Cutting planes from counting electrons and coupling spins: 5 electrons in 7 orbitals of the radical [Mg][SiH3] with its Si–H5 bond stretched to 1.75 Å

The radical H₃MgSi (SMILES [Mg][SiH3]), with its Si–H5 bond stretched from 1.52 to 1.75 Å. Bond lengths in Å: Mg–Si 2.58. We keep 5 electrons in 7 localized ROHF/6-31G* orbitals of the doublet, and freeze the other 24. Filled in the mean field: 1 = σ(Mg–Si), 2 = σ(Si–H5). Half filled: 3 = sp(Mg). Empty: 4 = p(Mg), 5 = p′(Mg), 6 = σ*(Si–H5), 7 = σ*(Mg–Si).

H = Σ h_pq E_pq + ½ Σ (pq|rs)(E_pq E_rs − δ_qr E_ps), where E_pq = a_p†a_q + b_p†b_q, and a and b annihilate up and down electrons. Our bounds are for this finite model, defined by these rounded integrals, with h_pq = h_qp, (pq|rs) = (qp|rs) = (rs|pq) and all others zero. Repulsion integrals under 8 were replaced by their mean field. All energies are in millihartree.
h11 = −1545, h22 = −1596, h33 = −970, h44 = −907, h55 = −914, h66 = −1157, h77 = −960, h12 = −112, h13 = 79, h15 = 26, h16 = −77, h17 = 82, h23 = 4, h24 = 27, h25 = −35, h26 = −4, h27 = 25, h35 = 27, h36 = 23, h37 = −150, h45 = 16, h46 = −31, h47 = −21, h56 = 26, h57 = −3, h67 = 16
(11|11) = 415, (11|22) = 258, (11|33) = 211, (11|44) = 221, (11|55) = 219, (11|66) = 289, (11|77) = 302, (22|22) = 508, (22|33) = 150, (22|44) = 161, (22|55) = 169, (22|66) = 440, (22|77) = 210, (33|33) = 296, (33|44) = 245, (33|55) = 247, (33|66) = 154, (33|77) = 226, (44|44) = 257, (44|55) = 228, (44|66) = 163, (44|77) = 221, (55|55) = 259, (55|66) = 167, (55|77) = 221, (66|66) = 428, (66|77) = 226, (77|77) = 261
(12|12) = 12, (13|13) = 24, (14|14) = 14, (15|15) = 13, (16|16) = 24, (17|17) = 50, (26|26) = 115, (34|34) = 40, (35|35) = 42, (37|37) = 31, (45|45) = 15, (47|47) = 19, (57|57) = 18, (67|67) = 8
(11|13) = −48, (11|16) = 8, (11|17) = −34, (11|26) = 46, (11|27) = −13, (11|37) = 52, (22|12) = 30, (22|13) = −28, (22|15) = −13, (22|16) = 34, (22|17) = −35, (22|24) = −27, (22|25) = 35, (22|26) = −82, (22|35) = −14, (22|36) = −12, (22|37) = 35, (22|45) = −8, (22|46) = 8, (22|47) = 9, (22|56) = −14, (22|57) = −13, (33|13) = 25, (33|17) = 13, (33|26) = 9, (33|37) = −26, (44|13) = 18, (44|17) = 26, (55|13) = 19, (55|17) = 24, (55|25) = −8, (66|12) = 20, (66|13) = −38, (66|15) = −11, (66|16) = 19, (66|17) = −47, (66|24) = −22, (66|25) = 29, (66|26) = −50, (66|35) = −10, (66|37) = 41, (66|56) = −9, (66|57) = −8, (77|13) = −13, (77|26) = 28, (77|27) = −9, (77|37) = 22
(12|16) = 15, (13|17) = 25, (13|26) = −12, (13|37) = −17, (14|34) = 18, (14|47) = 14, (15|35) = 18, (15|57) = 13, (16|36) = −8, (16|67) = −11, (17|26) = −16, (17|37) = −9, (25|26) = −9, (26|37) = 9, (26|46) = −10, (26|56) = 15, (34|47) = 12, (35|57) = 12

How far can a lower bound on the energy E of the lowest doublet be raised by linear inequalities that can be derived by hand, with no new matrix conditions? The variational 2-RDM (two-electron reduced density matrix) lower bound, or bootstrap, is a semidefinite program. Its unknowns are the one- and two-body moments (expectation values), and it minimizes ⟨H⟩ under conditions that the true state meets. The moments that it finds, the minimizer, need not be those of any state. They can be taken real, and averaged over spin rotations. For an open shell, averaging over rotations makes the program smaller but the bound weaker. We start with the sum rules ⟨N⟩ = 5, ⟨E_pq N⟩ = 5⟨E_pq⟩ and ⟨S²⟩ = ¾, and with ⟨O†O⟩ ≥ 0 for every O that removes two electrons (the P condition), adds two (Q) or moves one (G). At each step we try several further conditions, and keep the cheapest that gains at least two thirds as much as the best.

For orbital 1, say, n1 = E11, m1 = 2 − n1, q1 = n1 − 1, S1 is its spin, and z1, s1 and d1 project on zero, single and double occupation. A configuration lists the number of electrons in each orbital. The upper bound comes from a truncated configuration-interaction (CI) trial state, here CISD (up to two electrons moved from 2210000), at −4647.587. Its main configurations, with their weights rounded down, are 2210000 95.9%, 2010020 1.5%, 1210001 0.48%, 1220000 0.38%, 0210002 0.34%, 1202000 0.27%. We build several such states with the help of full CI, which is affordable here, and pick one with a small error. Full CI also guides the search, by showing how much is left to gain. Numbers are computed in floating point unless they are called proved. Proved bounds are rounded outwards. Unproved energies and gains can be off by 1 in their last digit, as we round them so that they add up. Working uses the printed numbers, an expectation value given without working uses the unrounded moments, and a 0 may be a small number rounded.

Step 1. P, Q and G give −4652.456, which leaves a gap of 4.869. We show a few of the moments, rounded, in units of 10⁻⁴. We mostly pick ones that differ a lot from the trial state's, or that a test below depends on.
moment | meaning | trial state | minimizer
d6 | σ*(Si–H5) doubly occupied | 157 | 191
d7 | σ*(Mg–Si) doubly occupied | 38 | 88
m1n6 | holes in σ(Mg–Si) times electrons in σ*(Si–H5) | 30 | 291
S2·S3 | spin correlation of σ(Si–H5) and sp(Mg) | 0 | 65
S3·S6 | spin correlation of sp(Mg) and σ*(Si–H5) | 0 | 56
S3·S7 | spin correlation of sp(Mg) and σ*(Mg–Si) | −36 | −81
E71² | a pair from σ(Mg–Si) to σ*(Mg–Si) | −1153 | −1546
Against the trial state, the minimizer changes the terms of H that move no electrons by +11.41. Among the others, it saves most on moving a pair from σ(Mg–Si) to σ*(Mg–Si) (−1.97), then a pair from σ(Si–H5) to σ*(Si–H5) (−1.70), then an electron from σ(Mg–Si) to σ*(Mg–Si) (−1.65).

To find the numbered tests, we scan thousands of simple inequalities at the minimizer, and pick a few that it breaks, favouring short ones with a large estimated gain. For contrast, we sometimes add one that it meets.

(1) An odd number of electrons in sp(Mg) leaves a net spin. With Y = q3 and T = S3 + 2 S7, Y + 2Tz is odd, so its square is at least 1, and averaging over rotations gives 3Y² + 4T² ≥ 3.
⟨Y²⟩ = ⟨1 − s3⟩ = 10000 − 9752 = 248
⟨T²⟩ = ⟨¾ s3 + 3 s7 + 4 S3·S7⟩ = ¾(9752) + 3(51) + 4(−81) = 7143
⟨3Y² + 4T² − 3⟩ = 3(248) + 4(7143) − 30000 = −684, which is impossible. The trial state gives 344. Mixing in 684/1028 ≈ 67% of the trial state would repair it, so alone it can close at most that much of the gap.

(2) W = S2·S6 − 2 S3·S6 vanishes unless σ*(Si–H5) has an unpaired electron. If only orbital 2 has one too, W ≥ −¾, and if only 3 has, W ≥ −½. If both have, W is −¼ in the quartet and ¼ ± ½√7 in the doublets. So, rounding down, W ≥ −(9/8) s6.
⟨(9/8) s6 + S2·S6 − 2 S3·S6⟩ = (9/8)(14) + (−6) − 2(56) ≈ −102, which is impossible. The trial state gives 12.

(3) While σ(Si–H5) holds one electron, the other orbitals have spin 0 or 1, to make ½ in all. Then S2·S = ½(S² + S2² − (S − S2)²) is ¾ or −¼. So S2·S ≤ ¾ s2.
⟨S2·S⟩ = ⟨¾ s2 + S1·S2 + S2·S3 + S2·S4 + S2·S5 + S2·S6 + S2·S7⟩ = ¾(96) + (−3) + 65 + 0 + (−1) + (−6) + 0 = 127
⟨¾ s2 − S2·S⟩ = ¾(96) − 127 = −55, which is impossible. The trial state gives 12.2. So alone it can close at most 55/67.2 ≈ 82% of the gap.

A condition's cost is its number of Lagrange multipliers: one for an equation or inequality, and r(r + 1)/2 for each spin block with r rows, which makes 3724 for P, Q and G. Its gain is the rise in the bound when we add it and solve again.
condition | cost | gain
(1) alone | 1 | 0.064
(2) alone | 1 | 0.082
(3) alone | 1 | 0.068
(1), (2) and (3) | 3 | 0.229
(3) for every choice of orbitals | 7 | 0.266
(1) for every choice of orbitals | 42 | 0.064
(2) for every choice of orbitals | 210 | 0.104
We keep (1), (2) and (3), and the gap falls to 4.640.

Step 2.
moment | meaning | trial state | minimizer
d4 | p(Mg) doubly occupied | 33 | 65
d5 | p′(Mg) doubly occupied | 30 | 63
m1n6 | holes in σ(Mg–Si) times electrons in σ*(Si–H5) | 30 | 275
S2·S3 | spin correlation of σ(Si–H5) and sp(Mg) | 0 | 33
E71² | a pair from σ(Mg–Si) to σ*(Mg–Si) | −1153 | −1523

(4) Let T = S1 + S3 + S7, the spin of σ(Mg–Si), sp(Mg) and σ*(Mg–Si), and R = S − T. They must couple to spin ½, so T·S = ½(S² + T² − R²) is 0 if T² = 0, and otherwise has these ranges: T² = ¾, −¼ to ¾; T² = 2, −½ to 1; T² = 15/4, −¾ to 5/4. So T² − T·S ≥ 0.
⟨T·R⟩ = ⟨S1·S2 + S1·S4 + S1·S5 + S1·S6 + S2·S3 + S3·S4 + S3·S5 + S3·S6 + S2·S7 + S4·S7 + S5·S7 + S6·S7⟩ = −13 + 2 + 0 + 3 + 33 + 6 + 8 + 7 + (−9) + 7 + 2 + 11 = 57
With T·S = T² + T·R, ⟨T² − T·S⟩ = ⟨−T·R⟩ = −57, which is impossible. The trial state gives 3.6.

(5) The spin of sp(Mg) can couple to p′(Mg) only while that holds one electron, and S3·S5 is −¾ in a singlet and ¼ in a triplet. So S3·S5 ≤ ¼ s5.
⟨¼ s5 − S3·S5⟩ = ¼(12) − 8 = −5, which is impossible. The trial state gives 1.3. So alone it can close at most 5/6.3 ≈ 79% of the gap.

(6) An odd number of electrons in sp(Mg) leaves a net spin. With Y = q3 and T = S3 − 2 S4 + 2 S7, Y + 2Tz is odd, so 3Y² + 4T² ≥ 3.
⟨Y²⟩ = ⟨1 − s3⟩ = 10000 − 9780 = 220
⟨T²⟩ = ⟨¾ s3 + 3 s4 + 3 s7 − 4 S3·S4 + 4 S3·S7 − 8 S4·S7⟩ = ¾(9780) + 3(8) + 3(87) − 4(6) + 4(−66) − 8(7) = 7276
⟨3Y² + 4T² − 3⟩ = 3(220) + 4(7276) − 30000 = −236, which is impossible. The trial state gives 354. So alone it can close at most 236/590 ≈ 40% of the gap.

condition | cost | gain
(4) alone | 1 | 0.221
(5) alone | 1 | 0.007
(6) alone | 1 | 0.021
(4), (5) and (6) | 3 | 0.231
(4) for every choice of orbitals | 35 | 0.230
(5) for every choice of orbitals | 42 | 0.079
(6) for every choice of orbitals | 210 | 0.026
We keep (4) alone, and the gap falls to 4.419.

Step 3.
moment | meaning | trial state | minimizer
d4 | p(Mg) doubly occupied | 33 | 63
m1m2 | holes in σ(Mg–Si) times holes in σ(Si–H5) | 15 | 236
m1n6 | holes in σ(Mg–Si) times electrons in σ*(Si–H5) | 30 | 272
q3n7 | excess electrons in sp(Mg) times electrons in σ*(Mg–Si) | 6 | −44
E71² | a pair from σ(Mg–Si) to σ*(Mg–Si) | −1153 | −1527

(7) An odd number of electrons in p(Mg), p′(Mg) and σ*(Mg–Si) leaves a net spin. With Y = 2 q3 + n4 + n5 + n7 − 1 and T = S4 + S5 − S7, Y + 2Tz is odd, so 3Y² + 4T² ≥ 3.
⟨Y²⟩ = ⟨5 − 4 q3 − n4 − n5 − n7 − 4 s3 + 2 d4 + 2 d5 + 2 d7 + 4 q3n4 + 4 q3n5 + 4 q3n7 + 2 n4n5 + 2 n4n7 + 2 n5n7⟩ = 50000 − 4(45) − 132 − 134 − 219 − 4(9810) + 2(63) + 2(62) + 2(72) + 4(−87) + 4(−83) + 4(−44) + 2(2) + 2(24) + 2(21) = 9727
⟨T²⟩ = ⟨¾ s4 + ¾ s5 + ¾ s7 + 2 S4·S5 − 2 S4·S7 − 2 S5·S7⟩ = ¾(6) + ¾(11) + ¾(75) + 2(0) − 2(3) − 2(0) = 63
⟨3Y² + 4T² − 3⟩ = 3(9727) + 4(63) − 30000 = −567, which is impossible. The trial state gives 246. So alone it can close at most 567/813 ≈ 70% of the gap.

(8) The spin of sp(Mg) can couple to p(Mg) only while that holds one electron. So S3·S4 ≤ ¼ s4.
⟨¼ s4 − S3·S4⟩ = ¼(6) − 7 = −5.5, which is impossible. The trial state gives 0.2.

(9) X = m2 − n6, or 2 less the electrons in σ(Si–H5) and σ*(Si–H5), takes integer values, so X² ≥ X.
⟨X⟩ = ⟨m2 − n6⟩ = 488 − 388 = 100
⟨X²⟩ = ⟨m2 + n6 + 2 z2 + 2 d6 − 2 m2n6⟩ = 488 + 388 + 2(187) + 2(187) − 2(755) = 114
⟨½X(X − 1)⟩ = ½(114) − ½(100) = 7, so it holds. The trial state gives 14.2.

condition | cost | gain
(7) alone | 1 | 0.061
(8) alone | 1 | 0.012
(9) for every choice of orbitals | 21 | 0.000
(8) for every choice of orbitals | 42 | 0.032
(5) for every choice of orbitals | 42 | 0.032
(6) for every choice of orbitals | 210 | 0.003
We keep (7) alone, and the gap falls to 4.358.

In one more step we solve with 4 conditions, but the one that we would keep narrows the gap by under 1%. We stop without it.

Erdahl's T1 condition is ⟨O†O + OO†⟩ ≥ 0 for any sum O of products of three annihilators. The three-body terms cancel. T2 is like T1, but for products of a creator followed by two annihilators. T2′ extends T2 by letting each of its two squares add its own single annihilators, on any of the same orbitals, to O.
These three additions cost 5, and close 10% of the gap. Leaving out each addition in turn would lose 0.000, 0.273 and 0.061. So (1), (2) and (3) could now be dropped. For comparison, P, Q and G would leave 2.744 with all of T1 at a cost of 6958, or 0.886 with all of T2′ at a cost of 74781. On top of all of T2′, our inequalities would add next to nothing.

For the member of the multiplet with Sz = S, which S₊ annihilates, instead of the average over rotations, P, Q and G alone would cost 10675 and leave an energy gap of 2.615.

For the conditions that we kept, the Lagrange multipliers write H as a constant plus terms with nonnegative expectation values (a sum-of-squares certificate, too long to print). Rounding them and the trial state, checking in exact arithmetic and rounding the result outwards proves −4651.946 ≤ E ≤ −4647.586.
Evaluating the certificate in the trial state shows where the remaining gap is, rounded so as to add up: 1.395 in P, 0.404 in Q, 2.481 in G, 0.001 in (1), (2) and (3), 0.028 in (4) and 0.049 in (7). Full CI gives −4648.392, so 0.805 of the gap is the trial state's own error.